Forces and potentials from energy bounds for ¹A₁g, ³Eu and ¹Eu in He₄⁶⁺ (square, R = 2 bohr)

Two electrons move in the continuum around fixed nuclei: He(1), He(2), He(3) and He(4) go round a square of side R, where R = 2. In atomic units Ĥ = h₁ + h₂ + 1/r₁₂, with h = −∇²/2 − 2/r_He(1) − 2/r_He(2) − 2/r_He(3) − 2/r_He(4). Energies omit the nuclear repulsion, 4·4/2 + 2·4/2.8284 ≈ 10.828. The point group is D4h, with He(1) at (1.41, 0, 0), He(2) at (0, 1.41, 0), He(3) at (−1.41, 0, 0) and He(4) at (0, −1.41, 0). In each of the sectors ¹A₁g (totally symmetric), ³Eu (transforming like x) and ¹Eu, the levels are E₀ ≤ E₁ ≤ …, with each multiplet counted once. What does an enclosure of E₀ prove about the exact state?

Bounds are rounded outwards (lower ones and ρ down, upper ones up), and the factor 2λ + 2c − s is rounded up. Relative widths come from the printed numbers.

Certified lower bounds on the levels of h include −5.160 (1a₁g), −4.686 (1eu), −4.287 (1b₁g) and −3.071 (2a₁g). Their sums bound the levels of Ĥ, as the repulsion is positive. Bazley's projection, 1/r₁₂ ≥ (Q r₁₂ Q)⁻¹ with Q spanned by the pairs of 39 orbitals, restores part of it:

sector | some low configurations without repulsion | Bazley's E₀ ≥ | Bazley's E₁ ≥
¹A₁g | (1a₁g)² −10.320, (1eu)² −9.372, (1b₁g)² −8.574 | −9.707 | −8.679
³Eu | 1a₁g 1eu −9.846, 1eu 1b₁g −8.973, 1eu 2a₁g −7.757 | −9.389 | −8.537
¹Eu | 1a₁g 1eu −9.846, 1eu 1b₁g −8.973, 1eu 2a₁g −7.757 | −9.114 | −8.130

A normalized ψ of K correlated Gaussians has λ = ⟨Ĥ⟩ and r = (Ĥ − λ)ψ. Even with half its kinetic energy, h is certified to stay above −8.4. So with T the electrons' kinetic energy and any s > 0, Ĥ + c ≥ (T + s)/2 for c = 16.8 + s/2. Given ρ ≤ E₁ and μ ≥ ⟨r|(Ĥ + c)⁻¹|r⟩, the weighted Temple inequality bounds λ − E₀ by ε = μ(ρ + c)/(ρ − λ). Where Bazley's bound on E₀ is closer, ε is the distance to that. The part χ of ψ orthogonal to the exact state lies above ρ and has ⟨χ|Ĥ − E₀|χ⟩ ≤ ε, so ‖χ‖² ≤ b = ε/(ρ − λ) and ⟨χ|T|χ⟩ ≤ τ = 2ε + (2λ + 2c − s)b. By hydrogen's inequality ⟨χ|1/r|χ⟩ ≤ ‖χ‖‖∇χ‖, its 1/r₁₂ is at most √(bτ), and its Σ1/r over both electrons twice that. For an operator A ≥ 0, √⟨A⟩ obeys the triangle inequality, so the exact mean lies between the two values (√⟨ψ|A|ψ⟩ ± √⟨χ|A|χ⟩)², once the larger is divided by 1 − b. Each step is rounded outwards, with μ covering the rounding of λ, and each ± has one more unit in its last digit for the rounding of the root before it. Each Σ1/r is averaged over equivalent centres.

¹A₁g has ρ = −8.679, s = 5 and c = 19.3. Some smaller bases give:

K | λ | μ | ε | b | τ | √(T in ψ) ± √τ | exact T
32 | −9.69107 | 0.000621 | 0.00652 | 0.00645 | 0.105 | 1.717 ± 0.326 | [1.9, 4.3]
64 | −9.691307 | 5.40×10⁻⁵ | 0.000567 | 0.000561 | 0.00912 | 1.7173 ± 0.0956 | [2.62, 3.29]
128 | −9.6913269 | 5.44×10⁻⁶ | 0.0000571 | 5.65×10⁻⁵ | 0.000918 | 1.7174 ± 0.0304 | [2.84, 3.06]

At K = 256 (140 s), λ = −9.69132873 and μ = 7.22×10⁻⁷. Rounding up, ε = 0.00000758, b = 0.00000758/1.01232873 = 7.49×10⁻⁶, τ = 2·0.00000758 + 14.22·7.49×10⁻⁶ = 0.000122 and √(bτ) = 3.03×10⁻⁵.

A | mean in ψ | its root ± √(bound in χ) | exact mean | relative width
T | 2.94932 | 1.7174 ± 0.0112 | [2.911, 2.989] | 2.6%
1/r₁₂ | 0.553195 | 0.74377 ± 0.00552 | [0.545, 0.562] | 3.1%
Σ1/r_He(1) | 1.649230 | 1.28422 ± 0.00780 | [1.629, 1.670] | 2.5%

³Eu has ρ = −8.537, s = 5 and c = 19.3. Some smaller bases give:

K | λ | μ | ε | b | τ | √(T in ψ) ± √τ | exact T
32 | −9.3809 | 0.00129 | 0.0081 | 0.00960 | 0.159 | 1.924 ± 0.400 | [2.3, 5.5]
64 | −9.38144 | 0.000151 | 0.00193 | 0.00229 | 0.0379 | 1.924 ± 0.196 | [2.9, 4.6]
128 | −9.381507 | 1.56×10⁻⁵ | 0.000199 | 0.000236 | 0.00391 | 1.9242 ± 0.0627 | [3.46, 3.95]

At K = 256 (74 s), λ = −9.3815130 and μ = 2.09×10⁻⁶. Rounding up, ε = 0.0000267, b = 0.0000267/0.8445130 = 3.17×10⁻⁵, τ = 2·0.0000267 + 14.84·3.17×10⁻⁵ = 0.000524 and √(bτ) = 0.000129.

A | mean in ψ | its root ± √(bound in χ) | exact mean | relative width
T | 3.70263 | 1.9242 ± 0.0230 | [3.61, 3.80] | 5.1%
1/r₁₂ | 0.44820 | 0.6695 ± 0.0115 | [0.432, 0.464] | 7.1%
Σ1/r_He(1) | 1.69154 | 1.3006 ± 0.0162 | [1.649, 1.735] | 5.1%

¹Eu has ρ = −8.13, s = 5 and c = 19.3. Some smaller bases give:

K | λ | μ | ε | b | τ | √(T in ψ) ± √τ | exact T
32 | −9.0829 | 0.00211 | 0.0248 | 0.0261 | 0.453 | 1.937 ± 0.675 | [1.5, 7.1]
64 | −9.08377 | 0.000279 | 0.00327 | 0.00343 | 0.0595 | 1.937 ± 0.245 | [2.8, 4.8]
128 | −9.083879 | 3.11×10⁻⁵ | 0.000365 | 0.000383 | 0.00665 | 1.9368 ± 0.0817 | [3.44, 4.08]

At K = 256 (68 s), λ = −9.0838905 and μ = 4.08×10⁻⁶. Rounding up, ε = 0.0000478, b = 0.0000478/0.9538905 = 5.02×10⁻⁵, τ = 2·0.0000478 + 15.44·5.02×10⁻⁵ = 0.000871 and √(bτ) = 0.000210.

A | mean in ψ | its root ± √(bound in χ) | exact mean | relative width
T | 3.75109 | 1.9368 ± 0.0297 | [3.63, 3.87] | 6.4%
1/r₁₂ | 0.64327 | 0.8020 ± 0.0146 | [0.619, 0.667] | 7.5%
Σ1/r_He(1) | 1.68478 | 1.2980 ± 0.0206 | [1.63, 1.74] | 6.5%

The total energy E is E₀ ∈ [λ − ε, λ] plus the centres' own [10.8284, 10.8285]. The virial theorem gives the force on a uniform stretch, −R dE/dR = E + ⟨T⟩:

state | E | E + ⟨T⟩ | dE/dR | the frame tends to
¹A₁g | [1.1370, 1.1372] | [4.0480, 4.1262] | [−2.064, −2.024] | expand
³Eu | [1.4468, 1.4470] | [5.0568, 5.2470] | [−2.624, −2.528] | expand
¹Eu | [1.7444, 1.7447] | [5.3744, 5.6147] | [−2.81, −2.68] | expand

The exact means are ordered (with overlapping ones in braces) as follows.
T: ¹A₁g < {³Eu, ¹Eu}
1/r₁₂: ³Eu < ¹A₁g < ¹Eu
Σ1/r_He(1): {¹A₁g, ¹Eu, ³Eu}